Diffusion coefficient of an exclusion process whose hops depend on four neighbours

Each site of an infinite chain is empty (0) or holds a particle (1). Strings of adjacent sites change at these rates:
001000 ⇌ 000100: 5 both ways
001001 ⇌ 000101: 1 both ways
001010 ⇌ 000110: 1 both ways
001011 ⇌ 000111: 3 both ways
011000 ⇌ 010100: 1 both ways
011001 ⇌ 010101: 3 both ways
011010 ⇌ 010110: 5 both ways
011011 ⇌ 010111: 1 both ways
101000 ⇌ 100100: 1 both ways
101001 ⇌ 100101: 2 both ways
101010 ⇌ 100110: 3 both ways
101011 ⇌ 100111: 3 both ways
111000 ⇌ 110100: 3 both ways
111001 ⇌ 110101: 3 both ways
111010 ⇌ 110110: 1 both ways
In equilibrium the sites are independent, and 0, 1 have probabilities 3/4, 1/4. Particles are conserved, so there is no gap: if nothing else is conserved, hydrodynamics predicts that a wave of small wave number k relaxes at the rate Dk². Bound the Green–Kubo coefficient D.

Bounds are rounded outwards (lower ones down, upper ones up). Percentages come from the printed bounds, and the one after “at least” is rounded down.

The density is 1/4, and the particle number's variance per site is χ = 3/16. By the Varadhan–Spohn formula, Dχ is the infimum of ΣPc(d + δG)². The sum is over the forward moves, of probability P, rate c and particle displacement d, and δG is the change in any weighted count G of local patterns. G = 0 gives Dχ ≤ (243/4096)(5) + (81/4096) + (81/4096) + (27/4096)(3) + (81/4096) + (27/4096)(3) + (27/4096)(5) + (9/4096) + (81/4096) + (27/4096)(2) + (27/4096)(3) + (9/4096)(3) + (27/4096)(3) + (9/4096)(3) + (9/4096) = 531/1024, so D ≤ 177/64.

Upper bounds. Let N count a pattern, with * for any site. Scaling one count optimally removes b²/A, where b = ΣPc·d·δG and A = ΣPc·δG². For G = N(1*111) − N(111*1), the flux Pc, in units of 1/524288, splits by (d, δG) as (1, −1): 11907, (1, 0): 254997, (1, 1): 4941, (1, 2): 27. The distinct gains from a pattern of up to 5 sites that contains no 0, alone or less its mirror image:
G | b | A | D ≤
N(1*11) | 81/16384 | 0.07498 | 2.764
N(1**11) | 27/2048 | 0.09730 | 2.757
N(1*111) | −27/4096 | 0.01737 | 2.753
N(1*11) − N(11*1) | 81/8192 | 0.1821 | 2.763
N(1**11) − N(11**1) | 27/1024 | 0.1325 | 2.738
N(1*111) − N(111*1) | −27/2048 | 0.03234 | 2.737
Together, N(1*111) − N(111*1), N(1**11) − N(11**1) and N(1*11) − N(11*1) have A = [[0.03234,0.02163,0.02987], [0.02163,0.1325,−0.03234], [0.02987,−0.03234,0.1821]] and b = (−27/2048, 27/1024, 81/8192). The weights −A⁻¹b = (0.957, −0.425, −0.287) remove b·A⁻¹b, and give D ≤ 2.624.

Lower bounds. Take other reversible rates a, of either sign, on the same moves, such that forward minus backward rates in a window equal h(window less its last site) − h(window less its first). Then ΣPa·δG = 0 for every G, and Cauchy–Schwarz gives Dχ ≥ (ΣPad)²/Σ(Pa²/c).
With each rule padded to 6 sites, take a = 11 for 001000→000100, 6 for 001001→000101, 6 for 001010→000110, 4 for 001011→000111, 6 for 011000→010100, 1 for 011001→010101, 4 for 011010→010110, 2 for 011011→010111, 6 for 101000→100100, 1 for 101001→100101, 1 for 101010→100110, −1 for 101011→100111, 4 for 111000→110100, −1 for 111001→110101, 2 for 111010→110110. Then h = 11[**1**] − 5[**1*1] − 5[**11*] + 3[**111] + 5[*1**1] − 3[*1*11] − 5[*11**] + 3[*111*] + 5[1**1*] − 5[1*1**] − 3[11*1*] + 3[111**], where brackets test a pattern. So Dχ ≥ (315/256)²/(36057/8192), and D ≥ 1.834.

Optimizing over all patterns, or all such rates, within a window:
sites | independent choices of a | D ≥ | D ≤ | seconds
2 | – | – | 2.766 | <0.01
3 | – | – | 2.766 | <0.01
4 | – | – | 2.763 | <0.01
5 | – | – | 2.624 | 0.01
6 | 3 | 1.835 | 2.482 | 0.04
7 | – | – | 2.445 | 0.2
8 | 8 | 2.046 | 2.427 | 0.7
10 | 27 | 2.257 | – | 1

So 2.257 ≤ D ≤ 2.427, a width of 7.0% of the upper bound. The uncorrelated estimate G = 0 is too high by at least 13%. With the same rates at other densities (a on 8 sites, G on 7):
density | bound from G = 0 | D ≥ | D ≤
1/28 | 4.475 | 4.432 | 4.454
1/10 | 3.734 | 3.483 | 3.618
1/2 | 2.250 | 1.674 | 1.971
3/4 | 1.579 | 1.376 | 1.471